Supersymmetric fermions on a graph of six sites and nine bonds

Spinless fermions may not occupy both ends of a bond, and the bonds are 1–2, 1–3, 1–4, 2–5, 3–4, 3–6, 4–5, 4–6, 5–6. Pᵢ projects on the states with all neighbours of i empty, and H = Σᵢ λᵢ²Pᵢ + Σ λᵢλⱼ(Pᵢc†ᵢcⱼPⱼ + h.c.), the second sum over bonds. Find the lowest eigenvalue E₀, and the particle numbers N at which it occurs, for
  (a) λ = (2, 1, 1, 1, 2, 1)
  (b) λ = (2, 2, 3, 1, 2, 3)
  (c) λ = (1, 1, 1, 1, 1, 1)
  (d) λ = (1, 1, 1, 3, 1, 1)

(a) Q = Σ λᵢcᵢPᵢ has Q² = 0 and QQ† + Q†Q = H. So H ≥ 0, and Q pairs every state of positive energy with one of the other parity. Counting configurations by N gives Witten's index 1 − 6 + 6 = 1, so E₀ = 0. With kets listing the occupied sites, created in ascending order, Q|i⟩ = λᵢ|∅⟩ and
  Q|15⟩ = −2|1⟩ + 2|5⟩; Q|16⟩ = −|1⟩ + 2|6⟩; Q|23⟩ = −|2⟩ + |3⟩; Q|24⟩ = −|2⟩ + |4⟩; Q|26⟩ = −|2⟩ + |6⟩; Q|35⟩ = −2|3⟩ + |5⟩
On N = 1 to 2, Q has the ranks 1, 5, whatever the λ, as rescaling each ket by the product of its λᵢ shows. A sector has as many zero-energy states as configurations, minus the ranks of Q into it and out of it. At N = 2 the number of zero-energy states is 6 − 5 = 1, namely −|15⟩ + 2|16⟩ + 4|23⟩ − 4|26⟩ + 2|35⟩. On that state Q gives the coefficients 2 − 2 on |1⟩, −4 + 4 on |2⟩, 4 − 4 on |3⟩, −2 + 2 on |5⟩, 4 − 4 on |6⟩, and Q† finds no free site. All these sums vanish. So E₀ = 0, and it occurs only at N = 2.

(b) Now
  Q|15⟩ = −2|1⟩ + 2|5⟩; Q|16⟩ = −3|1⟩ + 2|6⟩; Q|23⟩ = −3|2⟩ + 2|3⟩; Q|24⟩ = −|2⟩ + 2|4⟩; Q|26⟩ = −3|2⟩ + 2|6⟩; Q|35⟩ = −2|3⟩ + 3|5⟩
On N = 1 to 2, Q has the ranks 1, 5. At N = 2 the number of zero-energy states is 6 − 5 = 1, namely −3|15⟩ + 2|16⟩ + 2|23⟩ − 2|26⟩ + 2|35⟩. On that state Q gives the coefficients 6 − 6 on |1⟩, −6 + 6 on |2⟩, 4 − 4 on |3⟩, −6 + 6 on |5⟩, 4 − 4 on |6⟩, and Q† finds no free site. All these sums vanish. So E₀ = 0, and it occurs only at N = 2.

(c) Now
  Q|15⟩ = −|1⟩ + |5⟩; Q|16⟩ = −|1⟩ + |6⟩; Q|23⟩ = −|2⟩ + |3⟩; Q|24⟩ = −|2⟩ + |4⟩; Q|26⟩ = −|2⟩ + |6⟩; Q|35⟩ = −|3⟩ + |5⟩
On N = 1 to 2, Q has the ranks 1, 5. At N = 2 the number of zero-energy states is 6 − 5 = 1, namely −|15⟩ + |16⟩ + |23⟩ − |26⟩ + |35⟩. On that state Q gives the coefficients 1 − 1 on |1⟩, −1 + 1 on |2⟩, 1 − 1 on |3⟩, −1 + 1 on |5⟩, 1 − 1 on |6⟩, and Q† finds no free site. All these sums vanish. So E₀ = 0, and it occurs only at N = 2.

(d) Now
  Q|15⟩ = −|1⟩ + |5⟩; Q|16⟩ = −|1⟩ + |6⟩; Q|23⟩ = −|2⟩ + |3⟩; Q|24⟩ = −3|2⟩ + |4⟩; Q|26⟩ = −|2⟩ + |6⟩; Q|35⟩ = −|3⟩ + |5⟩
On N = 1 to 2, Q has the ranks 1, 5. At N = 2 the number of zero-energy states is 6 − 5 = 1, namely −|15⟩ + |16⟩ + |23⟩ − |26⟩ + |35⟩. On that state Q gives the coefficients 1 − 1 on |1⟩, −1 + 1 on |2⟩, 1 − 1 on |3⟩, −1 + 1 on |5⟩, 1 − 1 on |6⟩, and Q† finds no free site. All these sums vanish. So E₀ = 0, and it occurs only at N = 2.